Whole electrons as constraints: nitrous oxide (N₂O) as the N1–N2 bond stretches, (6e, 6o)

The model geometry is linear, with these bond lengths in Å: N1–N2 1.13; N2–O 1.17. From there N1–N2 is set to r = 1.13, 2.3, 2.8 and 3.6 Å, the pieces moving rigidly. At each point H is the Coulomb Hamiltonian of 6 electrons in the 6 active orbitals of a ¹B₁ CASSCF/cc-pVDZ solution, with 8 inner orbitals (6 a₁, 1 b₁, 1 b₂) kept full. The orbitals are instead those of ¹A₁ at 1.13, 2.3 and 2.8 Å. This finite model is defined by its integrals in double precision, and its lower bounds say nothing about the continuum.

The active orbitals are rotated to diagonalize their Löwdin population on one side of the bond, A (N1), assigned to A if that exceeds ½, and made natural within each side. At 3.6 Å, A has orbitals 1, 2 and 3 of these (C2v labels):
1 (a₁): N1 2pσ
2 (b₂): N1 2pπ
3 (b₁): N1 2pπ
4 (a₁): σ on N2; N2 2s 67%, N2 2p 32%
5 (b₂): π*(N2–O); N2 2p 72%, O 2p 27%
6 (b₁): π*(N2–O); N2 2p 61%, O 2p 27%, non-valence 12%

E(r) is H's lowest singlet eigenvalue, in millihartree (mEh) from −183.830 hartree, and the stretching energy is E(3.6 Å) − E(1.13 Å). Do the density-matrix lower bounds share out fractions of an electron, and what does it buy to forbid that?

Energy bounds are rounded outwards (lower ones down, upper ones up). The gaps and percentages that follow come from the printed numbers.

⟨H⟩ is linear in the one- and two-electron density matrices (the moments), so its minimum under conditions that every state obeys is a lower bound, here certified in interval arithmetic. The minimizing moments are called the optimum. With annihilators a, occupations n = a†a and their total N, ⟨B†B⟩ ≥ 0 for any linear combination B of monomials aa (D), a†a† (Q) or a†a (G). For aaa (T1) or a†aa (T2), the three-electron terms cancel in ⟨B†B + BB†⟩ ≥ 0. The moments are spin-invariant, and obey the sum rules ⟨X(N − 6)⟩ = ⟨XS_z⟩ = 0 for X = 1 or a†a.

A count K, meaning a sum of occupations with integer coefficients, has integer eigenvalues, so ⟨(K − j)(K − j − 1)⟩ ≥ 0 for every whole j. This cut is linear in the moments. It says that if ⟨K⟩ has the fractional part f, then K's variance is at least f(1 − f), where G only asks for 0.

Full CI gives a numerically exact trial state Ψ, and a stretching energy of 284.655 mEh. Each lower bound below is followed by its gap to the trial energy, as a share of that. N_A counts the active electrons on A, and is listed by its mean and variance (rounded and uncertified).
r | E ≤ | N_A in Ψ | E ≥ by DQG | its N_A | E ≥ by DQG+T1+T2 | its N_A
1.13 Å | 0.431 | 3.222, 0.807 | −4.36 (1.7%) | 3.222, 0.779 | −0.456 (0.31%) | 3.222, 0.799
2.3 Å | 294.524 | 3.027, 0.040 | 287.59 (2.4%) | 3.042, 0.045 | 294.154 (0.13%) | 3.029, 0.041
2.8 Å | 287.132 | 3.003, 0.005 | 284.36 (0.97%) | 3.005, 0.005 | 287.077 (0.019%) | 3.004, 0.005
3.6 Å | 285.086 | 3.000, 0.000 | 283.094 (0.70%) | 3.000, 0.000 | 285.083 (0.0011%) | 3.000, 0.000
At 3.6 Å neither optimum clearly breaks the cut for N_A, but other counts can still be too sharp.

At 3.6 Å, Ψ has the leading weights |111210⟩ 0.9907, |111012⟩ 0.0091 (digits are occupations), and the mean occupations 1.00, 1.00, 1.00, 1.98, 1.00, 0.02. The DQG optimum has 1.00, 1.00, 1.00, 1.98, 1.00, 0.02. Another singlet lies within 1 mEh of Ψ, so a difference in occupations need not be an error. A search over coefficients 0 and ±1 now adds, at first one at a time, cuts that are violated by over 0.001 (n with no arrow counts both spins). Each line describes the optimum under the cuts above it, only the first few are shown, and a sum marked ≈ was taken before rounding. From DQG, each line's cut is the best of up to six tried.

From DQG, where E ≥ 283.094:
K = n₄↑ + n₅↓ + n₆↑ − n₄↓ − n₆↓ has the mean 0.500 and the variance 0.234, below 0.500×0.500 = 0.250 (in Ψ, 0.500 and 0.250). Imposing ⟨K(K − 1)⟩ ≥ 0 gives E ≥ 284.391, with 65% of the gap closed.
K = n₄↑ + n₅↓ + n₆↓ − n₄↓ − n₆↑ has the mean 0.500 and the variance 0.238, below 0.500×0.500 = 0.250 (in Ψ, 0.500 and 0.250). Imposing ⟨K(K − 1)⟩ ≥ 0 gives E ≥ 284.805, with 86% of the gap closed so far.
K = n₃ + n₅ − n₄↓ has the mean 1.0092 and the variance 0.0039, below 0.0092×0.9908 = 0.0091 (in Ψ, 1.0092 and 0.0091). Imposing ⟨(K − 1)(K − 2)⟩ ≥ 0 gains next to nothing.
K = n₁ + n₂ + n₃ + n₄↑ − n₅ has the mean 2.9909 and the variance 0.0068, below 0.9909×0.0091 = 0.0090 (in Ψ, 2.9910 and 0.0092). Imposing ⟨(K − 2)(K − 3)⟩ ≥ 0 gives E ≥ 284.817, with 86% of the gap closed so far.

At 2.3 Å, the orbitals are 1 [N1 2pπ, b₁], 2 [N1 2pπ, b₂], 3 [N1 2pσ, a₁], 4 [σ on N2, a₁], 5 [π*(N2–O), b₂] and 6 [π*(N2–O), b₁], with the first 3 on A. Ψ has the leading weights |210210⟩ 0.669, |012210⟩ 0.279, |211110⟩ 0.026, |210012⟩ 0.0062, and the mean occupations 1.43, 1.00, 0.60, 1.95, 1.00, 0.02. The DQG optimum has 1.42, 1.03, 0.60, 1.93, 0.99, 0.04.

From DQG, where E ≥ 287.59:
K = n₁↑ + n₃↓ + n₄↓ + n₆↑ − n₅↓ has the mean 0.708 + 0.299 + 0.965 + 0.020 − 0.494 ≈ 1.498 and, from its terms' variances and covariances, the variance 0.207 + 0.209 + 0.034 + 0.020 + 0.250 + 2(−0.172 + 0.003 − 0.009 − 0.046 − 0.023 + 0.003 − 0.011 − 0.016 − 0.004 + 0.004) ≈ 0.180, below 0.498×0.502 = 0.250 (in Ψ, 1.502 and 0.251). Imposing ⟨(K − 1)(K − 2)⟩ ≥ 0 gives E ≥ 287.65, with 0.9% of the gap closed.
K = n₃↑ + n₄↑ − n₄↓ has the mean 0.2987 and the variance 0.2032, below 0.2987×0.7013 = 0.2095 (in Ψ, 0.2986 and 0.2102). Imposing ⟨K(K − 1)⟩ ≥ 0 gives E ≥ 287.74, with 2.2% of the gap closed so far.
K = n₃↑ + n₄↑ + n₆↓ has the mean 1.2826 and the variance 0.1928, below 0.2826×0.7174 = 0.2027 (in Ψ, 1.2873 and 0.2052). Imposing ⟨(K − 1)(K − 2)⟩ ≥ 0 gives E ≥ 287.82, with 3.3% of the gap closed so far.
K = n₁↑ + n₄↑ + n₆↑ has the mean 1.6932 and the variance 0.2055, below 0.6932×0.3068 = 0.2127 (in Ψ, 1.7014 and 0.2095). Imposing ⟨(K − 1)(K − 2)⟩ ≥ 0 gives E ≥ 287.89, with 4.3% of the gap closed so far.

The lower bounds after up to 44 such cuts each (at most 12 a round), with the share of each gap that the cut for N_A alone closes, and that all of them close (– if the search found none violated by over 0.001 at the start, or there was no gap):
r | DQG and cuts | N_A alone | all cuts | DQG+T1+T2 and cuts | N_A alone | all cuts
1.13 Å | −4.36 (1.7%) | – | – | −0.456 (0.31%) | – | –
2.3 Å | 287.92 (2.3%) | – | 4.8% | 294.154 (0.13%) | – | –
2.8 Å | 285.339 (0.63%) | – | 35% | 287.077 (0.019%) | – | –
3.6 Å | 284.818 (0.094%) | – | 87% | 285.083 (0.0011%) | – | –

At 3.6 Å, DQG with cuts (7.1 s, the whole search included) is still looser than DQG+T1+T2 without (0.8 s). In this orbital space the stretching energy is at least 283.094 − 0.431 = 282.663 mEh by DQG, and at least 285.083 − 0.431 = 284.652 by DQG+T1+T2.